The C1–C2 midpoint density in azetidine from energy bounds alone

Azetidine, C₃H₇N, has the SMILES C1CNC1, whose order numbers its heavy atoms. The conformer taken has these (x, y, z) in Å and their images under x → −x: C1 (0, −0.23, −0.96), C2 (−1.05, 0.02, 0.15), N3 (0, −0.22, 1.16), H on C1 (0, 0.45, −1.82), H on C1 (0, −1.26, −1.31), H on C2 (−1.43, 1.06, 0.13), H on C2 (−1.91, −0.66, 0.21), H on N3 (0, 0.42, 1.95). Ĥ is the Coulomb Hamiltonian of 8 electrons (24 more are frozen) in 8 orbitals: 9a′² 10a′² 5a″² 11a′² of Hartree–Fock (RHF) in cc-pVDZ, and the span of their 4 most occupied MP2 natural virtuals. Its rounded integrals define a finite-basis problem, not the continuum one. Energies are in mEh, with totals counted from E(RHF) = −172.092 Eh. The Fock levels are 9a′ −516 (44% on H), 10a′ −467 (28% on C1), 5a″ −450 (30% on C1), 11a′ −366 (69% on N3), 6a″ 572 (50% on C1), 12a′ 622 (43% on C1), 13a′ 690 (49% on C1) and 14a′ 931. Percentages are uncertified weights of orbitals on atoms (all H together) and, below, of vectors in excitations i → a of the RHF determinant (only the largest are listed).

ψ is the lowest of 924 ¹A′ states (in Cs), and A is the C1–C2 midpoint density, the density of all electrons halfway between those nuclei, averaged over its Cs images (in a₀⁻³). Operators are projected on these states. Enclose ⟨A⟩ in ψ from the concavity of the lowest energy of Ĥ + λA, using a sharp floor under the second level and these trial states, found anew at each λ in fixed orbitals: Ritz vectors in the Hartree–Fock determinant's Krylov spaces. Bounds are rounded outwards. Widths are taken from the printed bounds; other table entries, intermediate steps and diagnostics use unrounded values.

As exceptions, the worked example's bounds on ⟨A⟩, its δ, each λ* and ratios quoted in the text come from the printed numbers. The Ritz bound U is rounded up, and Temple's L down.

Shell by shell, RHF gives 0.11809 (frozen electrons) + 2×0.00160 (9a′) + 2×0.02657 (10a′) + 2×0.03417 (5a″) + 2×0.00013 (11a′) ≈ 0.2430. A's spectrum lies between A₋ = 0.118 and A₊ = 0.25. With ψ as a trial state, the lowest ¹A′ level of Ĥ + λ(A − 0.243) obeys E₀(λ) ≤ E₀(0) + λ(⟨A⟩ − 0.243). So ⟨A⟩ is enclosed by a Ritz bound U ≥ E₀(0) and Temple's L = E − σ²/(β − E) ≤ E₀(±λ), where E and σ are a trial state's mean energy and spread. β is the second level (at λ = 0, 89% 11a′ → 12a′) rounded down, and is proved by an untimed Cholesky factorization after lifting the lowest state. λ is in mEh per a₀⁻³.

Krylov 4 (4 functions) has U = −27.001. At λ = 500, L = −27.2969 − 9.3707²/(674 + 27.2969) ≈ −27.423, so ⟨A⟩ ≥ 0.243 + (−27.423 + 27.001)/500 ≈ 0.24215. At λ = −500, L = −26.8201 − 8.3177²/(675 + 26.8201) ≈ −26.919, so ⟨A⟩ ≤ 0.243 + (−27.001 + 26.919)/500 ≈ 0.24284.
λ | E | σ | β | L | ⟨A⟩
−2000 | −26.919 | 11.4 | 673 | −27.106 | ≤ 0.24306
−1000 | −26.748 | 8.88 | 675 | −26.861 | ≤ 0.24286
−500 | −26.820 | 8.32 | 675 | −26.919 | ≤ 0.24284
−200 | −26.915 | 8.33 | 675 | −27.015 | ≤ 0.24307
−100 | −26.956 | 8.39 | 675 | −27.057 | ≤ 0.24356
0 | −27.001 | 8.48 | 675 | −27.104 | –
100 | −27.051 | 8.61 | 675 | −27.157 | ≥ 0.24144
200 | −27.105 | 8.76 | 675 | −27.215 | ≥ 0.24193
500 | −27.297 | 9.37 | 674 | −27.423 | ≥ 0.24215
1000 | −27.714 | 10.8 | 664 | −27.884 | ≥ 0.24211
2000 | −28.947 | 14.7 | 633 | −29.273 | ≥ 0.24186

Summed over excited states, the uncertified curvature −E₀″(0) is χ = 2×0.00982²/727 (77% 5a″ → 6a″) + 2×0.00433²/782 (50% 10a′ → 12a′) + 2×0.00370²/856 (81% 9a′ → 13a′) + 2×0.00390²/1077 (91% 10a′ → 14a′) + … ≈ 4.92×10⁻⁷. If the uncertainty δ = U − L(0) = 0.103 and χ stayed constant, ±λ would give a width of 2δ/λ + χλ, which is least, 0.00064, at λ* = √(0.206/(4.92×10⁻⁷)) ≈ 650. Of the actual 0.00069, rounding aside, about 47% comes from the errors of L, 36% from curvature and the rest from the error of U. Upper bounds E cannot replace L: doing so at λ = ±20 would claim [0.2425206, 0.2425297], and miss the true 0.2425136.

For each trial space, trying round λ in a range set by λ*, the excitation gap and A's spread, and with the width in units of 0.000509, the distance from RHF's 0.243023 to the uncertified true 0.242514:
trial | dimension | ms each | δ | λ* | best λ tried | lower | upper | width
RHF | 1 | <0.1 | 71 | 17000 | 10000, −20000 | 0.224 | A₊ | 51
Krylov 2 | 2 | 2 | 3.0 | 3500 | 2000, −5000 | 0.2402 | 0.2443 | 8.1
Krylov 4 | 4 | 3 | 0.10 | 650 | ±500 | 0.24215 | 0.24284 | 1.4
Krylov 6 | 6 | 4 | 0.0081 | 180 | ±200 | 0.24241 | 0.24261 | 0.39
Krylov 8 | 8 | 6 | 0.00073 | 54 | ±50 | 0.242485 | 0.242541 | 0.11

From Krylov 4 to Krylov 8, δ shrinks 140-fold and the width 12-fold. The RHF value, 0.2430226, is first excluded by Krylov 4, and Krylov 8 proves that correlation in this space lowers ⟨A⟩ by 0.000481 to 0.000538 a₀⁻³. Of the uncertified shift, −0.000509, changes of occupation (chiefly 10a′ −0.007, 5a″ −0.009, 11a′ −0.008, 6a″ +0.009 and 14a′ +0.009) supply −0.000481. The other −0.000028 is off-diagonal, A_pq times the density matrix, with its largest terms from 5a″–6a″ (2×0.00437×(−0.00846) ≈ −7.4×10⁻⁵), 10a′–13a′ (2×0.00391×0.00659 ≈ 5.2×10⁻⁵) and 9a′–10a′ (2×0.00652×(−0.00123) ≈ −1.6×10⁻⁵).